2 + 5 unequal charges on the sphere S² with the Gaussian core exp(−3r²)

7 classical particles lie on the unit sphere in ℝ³: 2 of kind A with charge q = 1 and 5 of kind B with charge q = 2. A pair at chord distance r has the energy qq′ times exp(−3r²). Enclose the lowest total energy E₀.

Bounds are rounded outwards (lower ones down, upper ones up). Unless stated otherwise, gaps come from the printed bounds.

With t = x·y = 1 − r²/2, two unit charges have f(t) = exp(6t − 6). The zonal polynomials of S² are P₁ = t, P₂ = (3t² − 1)/2, P₃ = (5t³ − 3t)/2, P₄ = (35t⁴ − 30t² + 3)/8, … By the addition theorem, Σ_ij z_i z_j P_k(t_ij) ≥ 0 for any weights z.

First take z = q. Then any h = Σ c_k P_k ≤ f with c₁, c₂, … ≥ 0 gives E₀ ≥ [144c₀ − 22h(1)]/2, as Σq = 12 and Σq² = 22. That is the Delsarte–Yudin problem for M = 72/11 ≈ 6.545 equal particles. If their low multipoles vanished, a particle's partners would have Σ t^j = M⟨t^j⟩ − 1, with the uniform average ⟨t^j⟩, that is −1, 1.1818, −1, 0.3091, … The best h of degree m touches f at the nodes t of their Gauss or Radau rule, with weights w, and proves 11 Σ w f. The table uses the unrounded t and w.
m | t (w) | f(t) | lower bound
1 | −0.180 (5.55) | 0.0008401 | 0.051
2 | −1 (1.17), 1/25 (4.37) | 6.144×10⁻⁶, 0.003151 | 0.151
3 | −0.868 (1.53), 0.082 (4.01) | 1.356×10⁻⁵, 0.004061 | 0.1795

A single h touches f at the same t for all pairs, whatever their charges. Instead give pairs of the kinds a and b their own h_ab = c_ab + Σ G_k[a, b] P_k ≤ f. If the matrices G_k are positive semidefinite, each multipole term T_k = ½ Σ_ij q_i q_j G_k[a_i, a_j] P_k(t_ij) is nonnegative, and E is a constant plus Σ_pairs qq′(f − h_ab) + Σ T_k. A certificate of degree 3, checked in interval arithmetic, is
h_AA = 0.02743 + 0.06707 P₁ + 0.06043 P₂ + 0.02781 P₃
h_AB = 0.018976 + 0.04274 P₁ + 0.03538 P₂ + 0.01335 P₃
h_BB = 0.012734 + 0.02724 P₁ + 0.02072 P₂ + 0.00641 P₃
The G_k pass an exact positivity test, with determinants 2.8×10⁻⁷, 3.7×10⁻⁷, 4.0×10⁻⁸. The constant is qq′c_ab for each pair, less ½q² Σ_k G_k[a, a] for each particle:
E₀ ≥ 1 × 0.02743 + 20 × 0.018976 + 40 × 0.012734 − 1 × 0.15531 − 10 × 0.05437 = 0.2173.

Semidefinite programs give the best certificates. The middle columns are the dual optimum's nearest shell with at least 0.05 partners, as t (partners), and are uncertified.
degree | A around A | A around B | B around B | lower bound | seconds
1 | −0.072 (1) | −0.136 (2) | −0.2 (4) | 0.053 | 0.09
2 | 0.205 (1) | 0.109 (1.47) | 0.013 (3.23) | 0.1657 | 0.1
3 | 0.33 (0.72) | 0.19 (1.26) | 0.063 (2.94) | 0.2175 | 0.1
4 | 0.33 (0.72) | 0.19 (1.26) | 0.063 (2.94) | 0.2175 | 0.1
7 | 0.332 (1) | 0.195 (1.14) | 0.062 (3.04) | 0.2185 | 0.2
14 | 0.333 (1) | 0.195 (1.14) | 0.061 (3.04) | 0.2185 | 0.4

The best of 800 numerical descents (point group C2v) has its nearest pairs in these ranges (up to four in a row).
pairs | t (partners) | energy of all such pairs
A around A | 0.44 (1) | 0.0339
A around B | 0.27 (0.8), −0.45 (0.8), −0.85 (0.4) | 0.0987
B around B | 0.11 to 0.08 (2.4), −0.06 (0.8), −0.98 (0.8) | 0.1241
So 0.2185 ≤ E₀ ≤ 0.2567. Relative to the upper bound, the gap is 30% with a single h of degree 3, and with matrices 79% at degree 1, 35% at 2, 15% at 3, 15% at 4, 15% at 7 and 15% at 14.

From unrounded values, the last gap comes from f − h on AB pairs (36%), T₃ (34%), f − h on BB pairs (9%), T₆ (8%) and other terms, each no larger (13% in all). In the degree-14 certificate, the top eigenvectors of G₁, G₂, …, times the charges, weight a B 1.28, 1.18, 1.02 times as much as an A, against the charge ratio 2.